Classical Heisenberg spins on the edge-decorated honeycomb lattice, with J₁ and J₃

The infinite edge-decorated honeycomb lattice has sites (2,0), (0,2) of type A and (3,0), (1,1), (0,3) of type B, repeated with periods (2,2) and (−2,4), with metric R² = x² + xy + y². Each site has a classical unit vector S in three dimensions, and H = Σ J Sᵢ·Sⱼ, counting each pair once, with couplings labelled by symmetry class.

class | R² | example | pairs per site
1 | 1 | (2,0) to (1,1), A–B | 6/5
3 | 4 | (2,0) to (0,2), A–A | 3/5

Bound the ground-state energy per site, E₀, for (J₁, J₃) = (−2, 1) and (8, 1).

The Luttinger–Tisza method relaxes |S| = 1 on every site to ⟨|S|²⟩ = 1 on average. The energy is then a quadratic form in Fourier modes, so E₀ ≥ min λ(k), where λ is the lowest eigenvalue of Λ = ½ Σ J e^(ik·r), summed over the separations r from one sublattice to another. Here k·r = ux + vy, and the sublattices are those of (0,2), (2,0), (1,1), (0,3) and (3,0). The nonzero upper entries are
Λ₁₂ = (1/2)J₃(e^(i(2u−2v)) + e^(2iv) + e^(−2iu))
Λ₁₃ = (1/2)J₁ e^(i(u−v))
Λ₁₄ = (1/2)J₁ e^(iv)
Λ₁₅ = (1/2)J₁ e^(−iu)
Λ₂₃ = (1/2)J₁ e^(i(−u+v))
Λ₂₄ = (1/2)J₁ e^(−iv)
Λ₂₅ = (1/2)J₁ e^(iu)

Symmetric points of the zone, with some exact eigenvalues, are:
k₁ = (0°, 0°): −3J₃/2, 0 (×2), and two more
k₂ = (60°, 0°): 0, and four more
k₃ = (60°, 30°): 0, and four more

For (−2, 1), in terms of each class's mean C = ⟨Sᵢ·Sⱼ⟩, the energy per site is E = −(12/5)C₁ + (3/5)C₃ ≥ −3. A squared sum of the spins a, b, c, … of a cluster is never negative, and averaging it over the cluster's symmetry images constrains these means. Brackets give the classes of its pairs.
On the straight row a (2,0), b (1,1), c (0,2) [ab, bc in class 1; ac in 3], ⟨|a − 2b + c|²⟩ = 6 − 8C₁ + 2C₃, so L₁ = 3 − 4C₁ + C₃ ≥ 0. So E + 9/5 = (3/5)L₁ ≥ 0.
In floating point, λ = −1.8117, −1.7321, −1.7656 at the symmetric points. The least found is −1.8117, at k₁. That is weaker than the bound so far. The eigenvector at (0°, 0°) would need |S|² = (0.88, 0.88, 1.08, 1.08, 1.08) on the sublattices.
Lyons and Kaplan fix ⟨|S|²⟩ on each type of site, so a shift of Λ’s diagonal that sums to zero costs unit spins nothing. Adding −3/10 on A and 1/5 on B lifts the least λ to −9/5, at every k sampled.
Collinear spins at azimuth k·r + φ on the site at r (one φ for each sublattice), with k = (0°, 0°), φ = (0°, 0°, 0°, 0°, 0°), all at polar angle 90° (as whenever none is given), have C = (1, 1) and E = −9/5. So E₀ = −9/5. Relative to the size of the upper bound, the gaps were 67% (bonds) and 0 (squares).

For (8, 1), E = (48/5)C₁ + (3/5)C₃ ≥ −51/5.
On the sites of L₁, ⟨|a + 2b + c|²⟩ = 6 + 8C₁ + 2C₃, so L₂ = 3 + 4C₁ + C₃ ≥ 0. So E + 9 = (3/5)L₂ + (36/5)(1 + C₁) ≥ 0.
Here λ = −9.0766, −6.9282, −7.7539 at the symmetric points. The least found is −9.0766, at k₁. That is weaker than the bound so far. The eigenvector at (0°, 0°) would need |S|² = (1.15, 1.15, 0.90, 0.90, 0.90) on the sublattices.
Adding 3/2 on A and −1 on B lifts the least λ to −9, at k₁.
Collinear spins with k = (0°, 0°), φ = (0°, 0°, 180°, 180°, 180°) have C = (−1, 1) and E = −9. So E₀ = −9. The gaps were 13% (bonds) and 0 (squares).